A ground-state bootstrap for the cluster chain in a symmetry-breaking field

Each site n ∈ ℤ has a spin ½, with Pauli matrices Xₙ, Yₙ, Zₙ, and

H = Σₙ [−XₙZₙ₊₁Xₙ₊₂ − 0.5 Xₙ − 0.75 Zₙ].

Without a trial state, bound ⟨YₙYₙ₊₁⟩ and the energy per site, e, in every translation-invariant ground state.

Bounds are rounded outwards (lower ones down, upper ones up). Widths and percentages come from the printed bounds.

A ground state is stationary and no local operator A can lower its energy, so ⟨[H, A]⟩ = 0 and ⟨A†[H, A]⟩ ≥ 0. Here

[H, Xₙ] = 2i(−0.75Yₙ − Xₙ₋₁YₙXₙ₊₁),
[H, Yₙ] = 2i(0.75Xₙ − 0.5Zₙ − Xₙ₋₂Zₙ₋₁Zₙ + Xₙ₋₁XₙXₙ₊₁ − ZₙZₙ₊₁Xₙ₊₂),
[H, Zₙ] = 2i(0.5Yₙ + Xₙ₋₂Zₙ₋₁Yₙ + YₙZₙ₊₁Xₙ₊₂).

A semidefinite program over locally translation-invariant density matrices on four spins gives only ⟨YₙYₙ₊₁⟩ ≥ −1. Each line adds one equation, or the real part of one inequality, rescaled and with its strings translated to the origin. It was picked for its gain and brevity, from up to 12 violated ones tried at that step. Its value at the previous optimum and the program's new bound follow.
- A = 2X₁ + iY₁ − Z₁X₂: ⟨9Z₁ + 7X₁X₂ + 3Y₁Y₂ + 2Z₁X₂ − 8X₁X₃ + 16X₁Z₂X₃ − 4X₁Z₂X₄ + 4X₁Z₂Z₃X₄⟩ ≥ 6 (was −3.00), and now ⟨YₙYₙ₊₁⟩ ≥ −0.899.
- A = Y₁Z₂: ⟨3X₁Z₂ + 2Y₁Y₂ − 2Z₁Z₂ − 4Z₁X₃ − 4X₁Z₂Z₃Z₄ + 4Y₁Y₂Z₃X₄⟩ = 0 (was −1.95), and now ⟨YₙYₙ₊₁⟩ ≥ −0.869.
- A = Z₁Y₂: ⟨2Y₁Y₂ + 3Z₁X₂ − 2Z₁Z₂ − 4X₁Z₃ + 4X₁Z₂Y₃Y₄ − 4Z₁Z₂Z₃X₄⟩ = 0 (was −2.54), and now ⟨YₙYₙ₊₁⟩ ≥ −0.839.
- A = X₁ + iY₁ − X₂: ⟨2X₁ + 9Z₁ + 7X₁X₂ + 3Y₁Y₂ − 2Z₁X₂ − 8X₁X₃ + 20X₁Z₂X₃ − 4X₁Z₂Z₃X₄⟩ ≥ 6 (was −0.70), and now ⟨YₙYₙ₊₁⟩ ≥ −0.810.

Starting afresh from ⟨YₙYₙ₊₁⟩ ≤ 1:
- A = 2X₁X₂ + iX₁Y₂ + iY₁X₂: ⟨X₁ + 12Z₁ − 6Z₁Z₂ − 8X₁X₃ + 12X₁Z₂X₃⟩ ≥ 6 (was 0.00), and now ⟨YₙYₙ₊₁⟩ ≤ 0.928.
- A = Y₁X₂: ⟨7X₁X₂ − 3Y₁Y₂ − 2Z₁X₂ − 4X₁Z₂Z₃X₄⟩ = 0 (was −3.35), and now ⟨YₙYₙ₊₁⟩ ≤ 0.912.
- A = X₁ + iY₁ + X₂: ⟨2X₁ + 9Z₁ − 7X₁X₂ − 3Y₁Y₂ + 2Z₁X₂ − 8X₁X₃ + 20X₁Z₂X₃ + 4X₁Z₂Z₃X₄⟩ ≥ 6 (was 1.34), and now ⟨YₙYₙ₊₁⟩ ≤ 0.821.
- A = X₁Z₂Y₃X₄: ⟨4Z₁X₂ − 2X₁Y₂Y₃X₄ − 3X₁Z₂X₃X₄ + 3X₁Z₂Y₃Y₄ + 2X₁Z₂Z₃X₄ + 3Y₁Z₂Y₃X₄⟩ = 0 (was −1.54), and now ⟨YₙYₙ₊₁⟩ ≤ 0.795.

Starting afresh from e ≤ 1.430:
- A = Y₁Y₂ + Z₁X₂ + iZ₁Y₂: ⟨8X₁ + 8Z₁ − 2X₁X₂ − 9X₁Z₂ + 12X₁Z₂X₃ + 4X₁Z₂Z₄ − 4X₁X₂Z₃X₄ − 4X₁Z₂X₃Z₄⟩ ≥ 5 (was −27.94), and now e ≤ 0.341.
- A = Y₂ + 2X₁Y₂ + iX₁Z₂: ⟨4X₁ + 15Z₁ + 4X₁X₂ + 6X₁Z₂ − 6Z₁X₂ + 24X₁Z₂X₃ − 4X₁Z₃X₄ + 8X₁X₂Z₃X₄⟩ ≥ 4 (was −16.61), and now e ≤ 0.004.
- A = X₁X₂ + iX₁Y₂ − Y₁Y₂: ⟨3X₁ + 15Z₁ − 2Z₁X₂ − 6Z₁Z₂ − 4X₁X₃ + 12X₁Z₂X₃ − 4Z₁X₂Z₃X₄⟩ ≥ 6 (was −1.89), and now e ≤ −0.064.

The state may be averaged over complex conjugation and over the Pauli strings that commute with H, which settles many equations. With the remaining ones that fit the window (for single strings A within it), and the inequalities of all A on k adjacent spins, the bounds are as follows. Widths are those of e, relative to the estimate |e| ≈ 1.40626 from the trial state below.

spins | k | equations | ⟨YₙYₙ₊₁⟩ | e | width / |e| | time
3 | 1 | 2 | −0.995 to 0.948 | −1.437 to 0.061 | 107% | 0.06 s
4 | 2 | 8 | −0.592 to 0.497 | −1.430 to −0.428 | 71% | 0.1 s
5 | 3 | 36 | 0.168 to 0.232 | −1.4093 to −1.388 | 1.5% | 2 s
6 | 3 | 152 | 0.175 to 0.204 | −1.4093 to −1.3993 | 0.71% | 42 s

A matrix-product state of bond dimension 16 has ⟨YₙYₙ₊₁⟩ = 0.1939 and proves e ≤ −1.40626. On five spins:

conditions | ⟨YₙYₙ₊₁⟩
equations only | −0.877 to 0.835
equations, k = 1 | −0.664 to 0.674
equations, k = 2 | −0.454 to 0.445
equations, k = 3 | 0.168 to 0.232
e ≤ −1.40626 only | 0.131 to 0.221
equations, k = 3, e ≤ −1.40626 | 0.169 to 0.201

The interval from commutators, of width 0.064, is 1.4 times narrower than the one from the trial energy, of width 0.090. On five spins positivity alone gives e ≥ −1.4093, and commutators add nothing to these digits. Without a trial state, the best bounds are 0.175 ≤ ⟨YₙYₙ₊₁⟩ ≤ 0.204 and −1.4093 ≤ e ≤ −1.3993. They come from the first table's row for six spins. The programs' certificates are not printed.